A moment hierarchy for Cr₂₀ as a pentagonal orthobicupola

All 20 sites are Cr³⁺ (s = 3/2). H = Σ J Sᵢ·Sⱼ over 40 bonds (model values, cm⁻¹):
J = 16 on the path 1–2–…–10, the path 11–12–…–15, the path 16–17–…–20, 1–10, 1–11, 1–16, 2–11, 2–16, 3–12, 3–17, 4–12, 4–17, 5–13, 5–18, 6–13, 6–18, 7–14, 7–19, 8–14, 8–19, 9–15, 9–20, 10–15, 10–20, 11–15, 16–20
It has 1.1×10¹² states and 20 site symmetries. Enclose its ground-state energy E₀.

Bounds are rounded outwards (lower ones down, upper ones up). Gaps and percentages come from the printed bounds.

Luttinger–Tisza. As a matrix, J + diag(μ) ⪰ 0 for μ = 33.4 on {1…10} and 56.5 on {11…20}. Then H + ½Σ μSᵢ² is a sum of squares, and E₀ ≥ −½Σ μ s(s+1) = −½(10×33.4×3.75 + 10×56.5×3.75) ≥ −1685.7. With s² instead, unentangled states have ⟨H⟩ ≥ −1011.4.

Or split H into solvable pieces and their symmetry images, and add up the minima. S(A) sums the spins on the sites A:
  8 S₁₁·S(1,2,12,15) ≥ −8×(3/2)×(6 + 1) = −84 [10 images]
  4 S(1,2,11)² ≥ 4×(1/2)×(3/2) = 3 [10 images]
  16 S₁·S₁₀ ≥ −16×(3/2)×(3/2 + 1) = −60; likewise S₂·S₃, S₄·S₅, S₆·S₇ and S₈·S₉
Pairs in several pieces get their full J: 2×8 = 16 on 1–2, 1–11, 11–12 (and pairs equivalent by symmetry). Subtract the squares' s(s+1) terms, 120×3.75 = 450. So E₀ ≥ −10×84 + 10×3 − 5×60 − 450 = −1560. Luttinger–Tisza's optimum would make 8 S₁₁·S(1,2,12,15) ≈ −106, below its minimum.

Matrix-product states of spin 0 keeping 10, 30, 100 and 300 multiplets (55 s) certify E₀ ≤ −1173.7, −1205.6, −1214.4 and −1215.5. From below, minimize ⟨H⟩ over moments that obey ⟨O†O⟩ ≥ 0 for O in a growing span of operators, and two commutator conditions that any ground state meets. Quadratics are Sᵢ·Sⱼ, Sᵢ×Sⱼ and the symmetric traceless tensors SᵢᵃSⱼᵇ (also with i = j). Gaps are relative to the best trial energy, −1215.5:
  the identity and the 20 spins, which is Luttinger–Tisza with the best μ (17 moments, <0.1 s): E₀ ≥ −1684.1, gap 39%
  + quadratics on the 40 bonds (213 moments, 0.2 s): E₀ ≥ −1250.0, gap 2.8%
  + quadratics on 105 pairs within distance 2 (770 moments, 1 s): E₀ ≥ −1241.0, gap 2.1%
  + quadratics on all 190 pairs (1064 moments, 6 s): E₀ ≥ −1234.8, gap 1.6%
  + ⟨[H, Sᵢ·Sⱼ×Sₖ]⟩ = 0 (1064 moments, 6 s): E₀ ≥ −1232.9, gap 1.4%
  + ⟨[O†, [H, O]]⟩ ≥ 0 (1064 moments, 18 s): E₀ ≥ −1230.0, gap 1.2%
  + Sᵢ(Sⱼ·Sₖ) and Sᵢ·Sⱼ×Sₖ on connected sites (5012 moments, 84 s): E₀ ≥ −1220.3, gap 0.39%
So −61.02 ≤ E₀/20 ≤ −60.77. Entanglement gains at least −1011.4 + 1215.5 = 204.1 cm⁻¹, and the enclosure's width, 4.8, is 2.4% of that.

The quadratics gain 449.3 in reaching −1234.8. That bound falls to −1277.7 (10% of the gain lost) without Sᵢ·Sⱼ, falls to −1497.0 (58% of the gain lost) without Sᵢ×Sⱼ and falls to −1235.1 (under 1% of the gain lost) without the tensors.

Uncertified mean ⟨Sᵢ·Sⱼ⟩ in the last relaxation (trial state in brackets), for 105 of the 190 pairs:
  distance 1: 1.48 (1.55) on 5 pairs like 1–2, −2.94 (−2.93) on 5 pairs like 1–10, −2.41 (−2.43) on 20 pairs like 1–11, −2.07 (−2.05) on 10 pairs like 11–12
  distance 2: −1.22 (−1.28) on 10 pairs like 1–3, 1.20 (1.20) on 20 pairs like 1–12, 1.89 (1.90) on 20 pairs like 1–15
  distance 3: −0.82 (−0.78) on 5 pairs like 1–4
  distance 4: 0.57 (0.54) on 10 pairs like 1–5
The pieces' gap of 28% arises as the trial state's unrounded correlations give 8 S₁₁·S(1,2,12,15) ≈ −72 against −84, 4 S(1,2,11)² ≈ 19 against 3 and 16 S₁·S₁₀ ≈ −47 against −60.

With ⟨H⟩ at most the trial energy, quadratics and commutators certify that in any ground state ⟨Sᵢ·Sⱼ⟩, averaged over the 5 pairs like 1–2, is in [0.26, 1.88], out of [−3.75, 2.25]. Likewise S(S+1) ≤ 5.6, so the total spin is at most 1.